Is FBO linear or bent?

Let ρ be the departure of the F–B–O angle of FBO from 180°, in radians, and model the bend as motion in a whole plane with radius ρ. In cm⁻¹,

H = −5.11∇² + V, V = 12033ρ² + 1432ρ⁴.

V was fitted to CCSD(T)/def2-TZVPP energies along a relaxed scan to ρ = 0.8 (rms error 1 cm⁻¹), and K = 5.11 comes from the mass-weighted length of that path's inner part; the rounded numbers define H. Its levels E(n, ℓ) have n radial nodes and angular momentum ℓ. Bound γ = 1 − 4[E(0,1) − E(0,0)]/[E(1,0) − E(0,0)], which is −1 for a harmonic linear molecule and +1 for a rigidly bent one. All claims are about this model, not about experiment.

Bounds, including derived ones, are rounded outwards (lower ones down, upper ones up). Slacks come from the printed numbers.

V is lowest at 180°, with harmonic quantum 2√(5.11·12033) = 495.9. Put t = ρ². The uncertainty relation in sector ℓ is ⟨−∇²⟩⟨t⟩ ≥ (ℓ + 1)², so a line under V(t) gives a bound. V exceeds its tangent at t = b by 1432(t − b)². For ℓ = 0, b = 0.02 gives −0.573 + 2√(5.11·12090.28), so E(0,0) ≥ 496.54. For ℓ = 1, b = 0.04 gives −2.29 + 4√(5.11·12147.56), so E(0,1) ≥ 994.2. For ℓ = 2, b = 0.06 gives −5.16 + 6√(5.11·12204.84), so E(0,2) ≥ 1493.2.

From above, the radial function ρ^p exp(−kt) has ⟨tʲ⟩ = (p + 1)…(p + j)/(2k)ʲ and kinetic energy 2Kk(1 + ℓ²/p), or 2Kk at ℓ = 0. For ℓ = 0, p = 0 and k = 24.4 give kinetic energy 249.36800 and ⟨V⟩ = 246.57787 + 1.20263, so E(0,0) ≤ 497.1486. For ℓ = 1, p = 1 and k = 24.4 give kinetic energy 498.73600 and ⟨V⟩ = 493.15574 + 3.60790, so E(0,1) ≤ 995.4997. For ℓ = 2, p = 2 and k = 24.5 give kinetic energy 751.17000 and ⟨V⟩ = 736.71429 + 7.15702, so E(0,2) ≤ 1495.0414.

Barta's bound, the least local energy Hψ/ψ of a nodeless radial function, can follow the shape of V. The function exp(−33.62214t)(1 + 0.155t)^60 has local energy

(497.145 + 154.424t − 2.92879t² + 177.882t³ + 34.4038t⁴)/(1 + 0.155t)²,

which dips to 497.14454 at t = 0 and 497.14458 at t = 0.041. The table gives its minimum, checked by Sturm's theorem, and each bound's slack, which is its distance to the opposite bound in the last row of the final table, relative to the zero-point energy 497.1.

ℓ | Barta's function | bound | slack | slack of the tangent | slack from above
0 | exp(−33.62214t)(1 + 0.155t)^60 | 497.1445 | 0.00063% | 0.12% | 0.00020%
1 | ρ exp(−26.7943t)(1 + 0.596t)^4.1 | 995.454 | 0.0085% | 0.26% | 0.00071%
2 | ρ² exp(−27.5017t)(1 + 0.473t)^6.6 | 1494.974 | 0.013% | 0.37% | 0.00089%

E(1,0) has a node, so Barta's bound does not reach it. Write V = −13.473688 + 12310.808ρ² + 1432(ρ² − 0.097)², and replace the square of R = ρ² − 0.097 by RPR ≤ R², where P projects on N states of the oscillator in front, as Bazley and Fox do. That lowers every level and leaves a finite matrix. With Ritz values from above, in N + 1 states:

N | E(0,0) | E(0,1) | E(0,2) | E(1,0) | γ | time
1 | [496.55, 497.15] | [994.3, 995.5] | [1493.2, 1495.1] | [1492.0, 1496.3] | [−1.007, −0.989] | 10 ms
2 | [497.14760, 497.14764] | [995.49613, 995.49617] | [1495.0370, 1495.0371] | [1493.8, 1496.3] | [−1.0001, −0.9950] | 10 ms
3 | [497.14762, 497.14764] | [995.49616, 995.49617] | [1495.0370, 1495.0371] | [1496.2336, 1496.2338] | [−0.995218, −0.995217] | 10 ms

So in this model FBO is close to the linear limit. E(1,0) − E(0,2), which is zero for an oscillator, lies in [1.1965, 1.1968]; first order in 1432ρ⁴ gives 2·1432·5.11/12033 = 1.22.

Gaps and ratios use the printed bounds unless stated. Intermediate decimals and uncertified values are each rounded from full precision. The verdict uses the row N = 3.